Searching for the best lower bound from a fixed number of operators: two Si–H σ bonds and one lone pair of silanol with its Si–H6 bond stretched to 1.75 Å

Silanol (H₄OSi, SMILES O[SiH3]), with its Si–H6 bond stretched from 1.46 to 1.75 Å. Bond lengths in Å: Si–H4 1.46. We keep 6 electrons in 5 localized RHF/cc-pVDZ orbitals, and freeze the other 20. Filled in the mean field: 1 = σ(Si–H4), 2 = p(O), 3 = σ(Si–H6). Empty: 4 = σ*(Si–H6), 5 = σ*(Si–H4).

Let a_p and b_p remove an up and a down electron from orbital p, and E_pq = a_p†a_q + b_p†b_q. Then H = Σ h_pq E_pq + ½ Σ (pq|rs) (E_pq E_rs − δ_qr E_ps) is defined by these rounded integrals, with h_pq = h_qp and (pq|rs) = (qp|rs) = (rs|pq). Any others are set to zero. That can drop small repulsion integrals, apart from their mean field, which we add to h. With that and the rounding, this H is only a model of the active space. Energies are in millihartree.
h11 = −2131, h22 = −2136, h33 = −1963, h44 = −1564, h55 = −1507, h12 = 30, h13 = −75, h14 = −38, h15 = −48, h23 = −36, h24 = 25, h25 = −22, h34 = −93, h35 = −47, h45 = −62
(11|11) = 598, (11|22) = 230, (11|33) = 255, (11|44) = 285, (11|55) = 490, (22|22) = 720, (22|33) = 218, (22|44) = 267, (22|55) = 274, (33|33) = 536, (33|44) = 457, (33|55) = 275, (44|44) = 436, (44|55) = 300, (55|55) = 453
(12|12) = 2, (13|13) = 6, (14|14) = 16, (15|15) = 109, (23|23) = 2, (24|24) = 17, (25|25) = 16, (34|34) = 113, (35|35) = 14, (45|45) = 21
(11|12) = 10, (11|13) = 2, (11|14) = −13, (11|15) = −78, (11|23) = 2, (11|24) = 6, (11|25) = −22, (11|34) = 48, (11|35) = 36, (11|45) = 25, (22|12) = −8, (22|13) = 2, (22|14) = −3, (22|15) = 30, (22|23) = 8, (22|24) = −71, (22|25) = 67, (22|34) = 35, (22|35) = −3, (22|45) = −21, (33|13) = 8, (33|14) = 33, (33|15) = 36, (33|23) = −10, (33|24) = 22, (33|25) = −6, (33|34) = −68, (33|35) = −7, (33|45) = 22, (44|13) = 7, (44|14) = 22, (44|15) = 38, (44|23) = −5, (44|24) = 15, (44|25) = −3, (44|34) = −44, (44|35) = −4, (44|45) = 12, (55|12) = 6, (55|13) = 2, (55|14) = −8, (55|15) = −55, (55|23) = 3, (55|24) = 3, (55|25) = −15, (55|34) = 49, (55|35) = 23, (55|45) = 13
(12|15) = −9, (12|35) = 2, (12|45) = 3, (13|14) = 7, (13|15) = 11, (13|34) = 10, (13|35) = 6, (13|45) = 6, (14|15) = 13, (14|25) = 2, (14|34) = −3, (14|35) = 5, (14|45) = 12, (15|23) = 2, (15|24) = 2, (15|25) = 6, (15|34) = 10, (15|35) = −6, (15|45) = −8, (23|34) = 11, (23|45) = −3, (24|25) = −13, (24|34) = −6, (24|35) = −2, (25|34) = −2, (34|35) = 12, (34|45) = −6, (35|45) = 13

E₀ is the lowest energy of this finite-basis H for 6 electrons with total spin 0. ⟨H⟩ is linear in the moments γ_pq = ⟨E_pq⟩ and Γ(pq|rs) = ⟨E_pq E_rs⟩ − δ_qr γ_ps, the spin-free one- and two-electron reduced density matrices (RDMs). As H is real, we can take the state to be real, with γ_pq = γ_qp and Γ(pq|rs) = Γ(rs|pq) = Γ(qp|sr). Minimizing ⟨H⟩ over all values of the moments that meet a chosen set of necessary conditions is a semidefinite program, and gives a lower bound (the variational 2-RDM method, or bootstrap).

Our operators are the excitations E_pq, the triplet excitations M_pq = √6 b_p†a_q, the singlet pairs S_pq = b_q a_p + b_p a_q, the triplet pairs T_pq = √6 a_q a_p, the hole pairs S† and T†, and c_p = √2 a_p and c†. The square roots only clear fractions. Averaging a state over all directions of its spin leaves γ and Γ unchanged, so we always do so, for trial states too. Then γ and Γ determine the averages of our operators' products. Normal ordering gives
⟨M_pq†M_rs⟩ = 3δ_pr γ_qs − Γ(qp|rs) − 2Γ(qs|rp)
⟨S_pq†S_rs⟩ = Γ(pr|qs) + Γ(ps|qr)
⟨T_pq†T_rs⟩ = Γ(pr|qs) − Γ(ps|qr)
For holes, add 2δ_pq w_rs + 2δ_rs w_pq − δ_ps w_rq − δ_rq w_ps to each Γ(pq|rs), where w = δ − γ.

The N-representability conditions that we impose are:
- Sum rules, two for the number of electrons and one for the total spin: Σ γ_pp = 6, Σ_r Γ(pq|rr) = 5γ_pq and Σ_r Γ(pr|rq) = −γ_pq.
- Box bounds: 0 ≤ γ_pp ≤ 2, 0 ≤ Γ(pp|qq) ≤ 4, and any other γ is within ±1 and Γ within ±2.
- ⟨A†A⟩ ≥ 0 for each single operator A above.
- The square O†O has ⟨O†O⟩ ≥ 0 for every real combination O of the operators in a chosen basis, so that their moment matrix ⟨A†B⟩ is positive semidefinite. It has a block for each type of operator, and the constant 1 counts as type E. Complete blocks give the P (S, T), Q (S†, T†) and G (E, M) conditions.

This H is small enough to diagonalize, so we do that first. To make a trial state, we take the main kets of the exact lowest state, and optimize and round their amplitudes. This trial state, which we don't normalize, gives an upper bound. In its kets, pq creates the singlet pair a_p†b_q† + a_q†b_p†, and pp creates a_p†b_p†.
ψ = 500|11 22 33⟩ − 59|11 22 44⟩ − 42|22 33 55⟩ − 7|11 22 45⟩ − 6|22 33 45⟩ − 5|11 23 44⟩ − 5|11 33 44⟩ − 5|13 22 44⟩ + 5|22 44 55⟩ + 4|11 22 34⟩ − 4|11 22 55⟩ + 4|11 33 45⟩ − 4|11 33 55⟩ + 4|12 33 55⟩ − 4|13 22 55⟩ − 4|22 33 44⟩ + 3|13 22 45⟩ − |11 23 45⟩ + |12 33 45⟩ + |14 22 55⟩ + |22 35 44⟩
Its energy is U ≈ −7838.460, and its correlation energy, counted from its first ket, is 24. The orbitals hold 1.98, 2.00, 1.97, 0.03 and 0.02 electrons. By the gap we mean U minus the lower bound, and by a gain or loss a rise or fall of the lower bound. We also solve with complete blocks beforehand, and use that bound and E₀ to judge our progress and decide when to stop.

We start with these operators in the basis:
Complete blocks: E
The bound is then −7866.49.

We may add 12 operators, and want the smallest gap. We first choose them greedily. At each step we look for single operators or small groups that would rule out the current minimizer, and shortlist them, mainly by cheap estimates that use ψ. We try each candidate by solving again, and keep the one that raises the bound most per operator. Those that we show or work through are picked afterwards: the winner, and a sample that favours large gains and violations. Choices are made before rounding, and ties or very near ties are broken arbitrarily. Gains, losses and computed bounds follow from the rounded gaps, so a very small gain or loss shows as zero. Moments, matrix entries, weights and other diagnostics are each rounded from unrounded values, so they can disagree in the last digits, or show as zero when small. Numbers are computed in floating point unless they are called proved. Proved bounds are rounded outwards, and the windows between them come from the printed numbers, as do percentages. By the minimizer we mean the optimal moments, taken near their analytic centre if they aren't unique.

In tables, O combines the new operators, and perhaps some already in the basis, so that its square has a negative average at the minimizer.

Steps 1 to 3, showing only what we keep:
step | gap | add | O | ⟨O†O⟩ | in ψ | gain
1 | 28.03 | M34, M43 | M34 − 0.2 M43 | −0.28 | 0.042 | 9.56
2 | 18.47 | M15, M51 | M15 − 0.2 M51 | −0.19 | 0.082 | 8.61
3 | 9.86 | S11†, S33†, S44†, S55† | S11† + 0.9 S33† + 0.2 S44† + 0.2 S55† | −0.25 | 0.081 | 2.50

The dual solution is a certificate: it writes ⟨H⟩ as the bound plus nonnegative terms, such as weighted squares. A term's slack is its value in ψ, so the slacks add up to the gap and show where the bound, or ψ, falls short. In a tight certificate, an operator's square can therefore have a large weight only if the operator nearly annihilates ψ. A certificate's split into squares isn't unique, so squares that we quote in different places can come from different splits.

Step 4. The gap is 7.36. We try 38 candidates, and show 8.
The off-diagonal moments that lower the minimizer's energy most, relative to ψ, are Γ(22|24) = 0.035 (0.000 in ψ; coefficient −142 in ⟨H⟩, counting every term with this moment), Γ(22|25) = −0.025 (0.000 in ψ; coefficient 134 in ⟨H⟩), Γ(15|15) = −0.190 (−0.167 in ψ; coefficient 109 in ⟨H⟩) and γ14 = 0.030 (0.000 in ψ; coefficient −76 in ⟨H⟩).
add | O | ⟨O†O⟩ | in ψ | gain
M11 | M15 + 0.9 M11 − 0.1 M51 | −0.017 | 0.0047 | 0.19
M21 | M15 + 0.3 M21 − 0.1 M51 | −0.0019 | 0.0036 | 0.07
M42 | M34 − 0.12 M43 + 0.02 M42 | −0.0018 | 0.0027 | 0.06
M53 | M34 − 0.12 M43 − 0.04 M53 | −0.0082 | 0.0055 | 0.25
S22† | S22† + 0.7 S33† + 0.1 S44† | −0.043 | 0.0010 | 1.54
S24† | S33† + 0.4 S24† − 0.3 S11† + 0.12 S44† | −0.0020 | 0.0022 | 0.06
S45† | S11† + S33† + 0.2 S44† + 0.15 S45† + 0.13 S55† | −0.035 | 0.046 | 0.97
T24†, T25† | T24† − T25† | −0.030 | 0.0015 | 0.72
We keep S22†, which puts a singlet pair into p(O). Since S22† puts an electron into the nearly full p(O), it nearly annihilates ψ, and its square averages to only 0.0011 there. The new certificate has S22† in the square of S22† + 0.09 S11† + 0.04 S33† + 0.03 S44† + …, with weight 127, and its cross terms with S22† supply 13 of the coefficient 17 of Γ(24|24) in ⟨H⟩.

Step 5. The gap is 5.82. We try 37 candidates, and show 14.
Slack in each block or other part of the certificate, leaving out any that rounds to zero: single operators 0.5, E 4.6, M 0.2, S† 0.5.
Terms with most slack, taking at most one from each block: the square of E13 + 0.95 E45 + 0.73 E33 − 2.36 + … with weight 27 has 1.1; the square of S11† + 0.85 S33† + 0.37 S22† + 0.14 S44† + … with weight 31 has 0.36.
(a) The minimizer has γ45 = 0.011 (0.005 in ψ; coefficient −124 in ⟨H⟩) and γ55 = 0.023 (0.016 in ψ). For A = T15† and B = T14†,
⟨A†A⟩ = 6 − 3γ11 − 3γ55 + Γ(11|55) − Γ(15|51) = 0
⟨A†B⟩ = −3γ45 + Γ(11|45) − Γ(14|51) = −0.019, ⟨B†B⟩ = 6 − 3γ11 − 3γ44 + Γ(11|44) − Γ(14|41) = 0.024
So O = A + 0.6B has ⟨O†O⟩ = −0.014, against 0.010 in ψ.
Adding T14† and T15† gains 0.34.
(b) The minimizer has Γ(24|25) = 0.11 (0.02 in ψ; coefficient −26 in ⟨H⟩) and Γ(22|22) = 1.989 (1.999 in ψ). For A = S22† and B = S45†,
⟨A†A⟩ = 4 − 4γ22 + 2Γ(22|22) = 0.002
⟨A†B⟩ = 2Γ(24|25) = 0.21, ⟨B†B⟩ = 2 − γ44 − γ55 + Γ(44|55) + Γ(45|54) = 1.96
So O = A − 0.1B has ⟨O†O⟩ = −0.020, against 0.014 in ψ.
Adding S45† gains 1.79.
Gains from other candidates: M12 → 0.02; M35 → 0.09; M41 → 0.26; M45 → 0.02; M53 → 0.25; S34 and S35 → 0.11; S13† → 0.02; S25† → 0.21; S34† → 0.36; S35† → 0.05; T14†, T15† and T34† → 0.49; T34† and T35† → 0.38.
We keep S45†, which puts a singlet pair into σ*(Si–H6) and σ*(Si–H4). The new certificate has S45† in the square of S22† − 0.91 S11† − 0.85 S33† − 0.1 S45† + …, with weight 42, and its cross terms with S45† supply −17 of the coefficient −26 of Γ(24|25) in ⟨H⟩.

Step 6. The gap is 4.03. We try 37 candidates, and show 10.
(a) The minimizer has Γ(11|44) = 0.045 (0.057 in ψ) and Γ(12|42) = 0.0033 (0.0000 in ψ; coefficient 0 in ⟨H⟩). For A = S14† and B = S22†,
⟨A†A⟩ = 2 − γ11 − γ44 + Γ(11|44) + Γ(14|41) = 0
⟨A†B⟩ = 2Γ(12|42) = 0.0066, ⟨B†B⟩ = 4 − 4γ22 + 2Γ(22|22) = 0.006
So O = A − 0.7B has ⟨O†O⟩ = −0.0063, against 0.015 in ψ.
Adding S14† gains 0.17.
(b) The minimizer has Γ(13|14) = −0.008 (0.000 in ψ; coefficient 14 in ⟨H⟩). For A = S11†, B = S34† and C = S55†,
⟨A†A⟩ = 4 − 4γ11 + 2Γ(11|11) = 0.040
⟨A†B⟩ = 2Γ(13|14) = −0.016, ⟨B†B⟩ = 2 − γ33 − γ44 + Γ(33|44) + Γ(34|43) = 0.004
⟨A†C⟩ = 2Γ(15|15) = −0.37, ⟨B†C⟩ = 2Γ(35|45) = −0.01, ⟨C†C⟩ = 4 − 4γ55 + 2Γ(55|55) = 3.96
So O = A + B + 0.1C has ⟨O†O⟩ = −0.024, against 0.0041 in ψ.
Adding S34† gains 0.41.
(c) The minimizer has Γ(33|34) = 0.024 (0.016 in ψ; coefficient −136 in ⟨H⟩). For A = M33, B = M34 and C = M43,
⟨A†A⟩ = 3γ33 − 3Γ(33|33) = 0
⟨A†B⟩ = 3γ34 − 3Γ(33|34) = −0.026, ⟨B†B⟩ = 3γ44 − 2Γ(33|44) − Γ(34|43) = 0.093
⟨A†C⟩ = −3Γ(33|34) = −0.07, ⟨B†C⟩ = −3Γ(34|34) = 0.74, ⟨C†C⟩ = 3γ33 − 2Γ(33|44) − Γ(34|43) = 5.89
So O = A + B − 0.1C has ⟨O†O⟩ = −0.034, against 0.0051 in ψ.
Adding M33 gains 0.18.
Gains from other candidates: M22 → 0.01; M24 → 0.04; M25 → 0.04; M45 → 0.04; M52 → 0.05; S34 and S35 → 0.00; T14† and T15† → 0.19.
We keep S34†, which puts a singlet pair into σ(Si–H6) and σ*(Si–H6). Since S34† puts an electron into the nearly full σ(Si–H6), it nearly annihilates ψ, and its square averages to only 0.0010 there. The new certificate has S34† in the square of S33† − 0.89 S11† − 0.72 S22† − 0.23 S34† + …, with weight 48, and its cross terms with S34† supply −44 of the coefficient −136 of Γ(33|34) in ⟨H⟩.

Step 7. The gap is 3.62. We try 29 candidates.
Terms with most slack: the square of E33 + 0.96 E45 + 0.78 E13 − 3.58 + … with weight 32 has 1.0; the square of S11† + 0.73 S22† + 0.65 S33† + 0.12 S55† + … with weight 68 has 0.32.
Off the diagonal, the energy is lowered most by Γ(22|24) = 0.017 (0.000 in ψ; coefficient −142 in ⟨H⟩), Γ(15|15) = −0.187 (−0.167 in ψ; coefficient 109 in ⟨H⟩) and Γ(11|15) = 0.011 (0.000 in ψ; coefficient −156 in ⟨H⟩).
As a check, we then solve for each operator not yet in block M, with these gains: M11 → 0.13; M12 → 0.01; M13 → 0.02; M14 → 0.02; M21 → 0.02; M22 → 0.00; M23 → 0.00; M24 → 0.06; M25 → 0.03; M31 → 0.04; M32 → 0.00; M33 → 0.04; M35 → 0.02; M41 → 0.05; M42 → 0.04; M44 → 0.06; M45 → 0.04; M52 → 0.04; M53 → 0.07; M54 → 0.03; M55 → 0.01.
And for each not yet in block S†: S12† → 0.14; S13† → 0.02; S14† → 0.08; S15† → 0.22; S23† → 0.14; S24† → 0.18; S25† → 0.17; S35† → 0.18.
The best of these is also the best of our candidates. We keep S15†, which puts a singlet pair into σ(Si–H4) and σ*(Si–H4). The new certificate has S15† in the square of S15† + 0.87 S34† − 0.6 S11† + 0.43 S22† + …, with weight 18, and its cross terms with S15† supply −43 of the coefficient −156 of Γ(11|15) in ⟨H⟩.

With 12 operators added, the bound is −7841.86 and the gap is 3.40.

Later choices can make earlier ones redundant, so we next try swaps. We take out each of the added operators in turn, try up to 20 likely others in its place, and list the best of them. For up to seven rounds we make the best swap, unless it gains very little. After the first round, a table may show only the best swap and a random sample of the others.

Swap 1. The gap is 3.40.
take out | gap without it | put in | gap then
M15 | 4.18 | S14† | 3.91
M34 | 4.06 | S14† | 3.72
M43 | 3.96 | S35† | 3.71
M51 | 3.92 | S35† | 3.67
S11† | 5.44 | M41 | 5.15
S15† | 3.62 | S35† | 3.44
S22† | 5.77 | S35† | 5.55
S33† | 5.11 | M53 | 4.82
S34† | 3.84 | S24† | 3.63
S44† | 6.88 | S25† | 6.59
S45† | 5.19 | M41 | 4.86
S55† | 6.40 | S24† | 5.99
These swaps would gain very little, if anything, so we stop.

A greedy search favours the blocks that it has already opened. So for each block that lacks more than 5 operators at the start, we also try filling it first, and using the others only once it stops gaining. In both stages we undo any last steps that gain little per operator. These are the operators picked, with the gap after each:
Block M first: M34 and M43 → 18.47; M15 and M51 → 9.86; M24, M25, M42 and M52 → 8.30; M14 → 7.76; M35 → 7.39; M53 → 7.18; M41 → 6.96.
Block S first: S11, S33, S44 and S55 → 12.80; S22 → 11.33; S45 → 10.33; S13 → 9.78; S35 → 9.29; S14 → 8.78; S25 → 8.40; S12 → 8.14; S23 → 7.93.
Block S† first: S11†, S33†, S44† and S55† → 9.18; S22† → 7.73; S45† → 5.47; S34† → 4.85; S35† → 4.33; S24† → 4.11; S14† and S15† → 3.75; S13† → 3.49.
Block T first: we find no operator or small group in it that is worth adding.
Block T† first: T14†, T15†, T34† and T35† → 26.30; S11†, S33†, S44† and S55† → 7.66; S45† → 6.34; S22† → 4.23; S34† → 3.81; S13† → 3.54.
We also try a beam search, with a tighter shortlist. It extends each basis by only its most promising candidates, and keeps the best four such bases of each size, counting those with equal gaps as one. It ends with the same operators as the greedy search.

We can also work downwards, by completing blocks and then repeatedly dropping the new operators that the certificate needs least, until few enough are left:
blocks completed | new operators | gap with them all | left after pruning | gap
S† | 15 | 3.08 | S11†, S12†, S13†, S14†, S15†, S22†, S23†, S33†, S35†, S44†, S45†, S55† | 3.81
all | 85 | 0.544 | M11, M15, M34, M43, M51, M55, S11†, S22†, S33†, S44†, S45†, S55† | 3.51
We also try completing block M or block S, but even that doesn't beat the greedy choice, so we don't prune them.

The greedy choice is still the best that we kept, with a gap of 3.40.

Completing every block, which gives all of P, Q and G, would leave a gap of 0.544. Adding the T1 and T2 conditions as well, ⟨O†O + OO†⟩ ≥ 0 for every cubic O, would leave 0.080.

The sum-of-squares certificate for the conditions that we chose, rounded to rational numbers and verified in exact arithmetic, proves E₀ ≥ −7841.87. These are some of its main squares:
weight | operator | slack
219 | E15 − 0.34 E11 − 0.33 E55 + 0.61 + … | 0.30
178 | E34 − 0.32 E33 − 0.31 E44 + 0.4 + … | 0.17
160 | E11 + 0.93 E55 + 0.53 E33 − 3.07 + … | 0.28
117 | S11† − 0.09 S15† + 0.09 S55† + 0.07 S33† + … | 0.14
105 | E33 + 0.95 E44 + 0.47 E24 − 2.01 + … | 0.33
102 | S33† + 0.12 S44† − 0.12 S34† + 0.06 S15† + … | 0.09
The sum E11 + E55 counts the electrons in σ(Si–H4) and σ*(Si–H4) together, and that number fluctuates much less than its parts: its variance is 0.0020 in ψ, against 0.030 for E11 alone.
The sum E33 + E44 counts the electrons in σ(Si–H6) and σ*(Si–H6) together, and that number fluctuates much less than its parts: its variance is 0.0022 in ψ, against 0.057 for E33 alone.
The sum E11 + E55 counts the electrons in σ(Si–H4) and σ*(Si–H4) together, and that number fluctuates much less than its parts: its variance is 0.0020 in ψ, against 0.030 for E55 alone.

With the trial state, we have proved −7841.87 ≤ E₀ ≤ −7838.46, a window of 3.41, or 14% of ψ's correlation energy. Our earlier diagonalization gave E₀ ≈ −7838.54, so the lower bound is off by 3.33 and the upper by 0.08.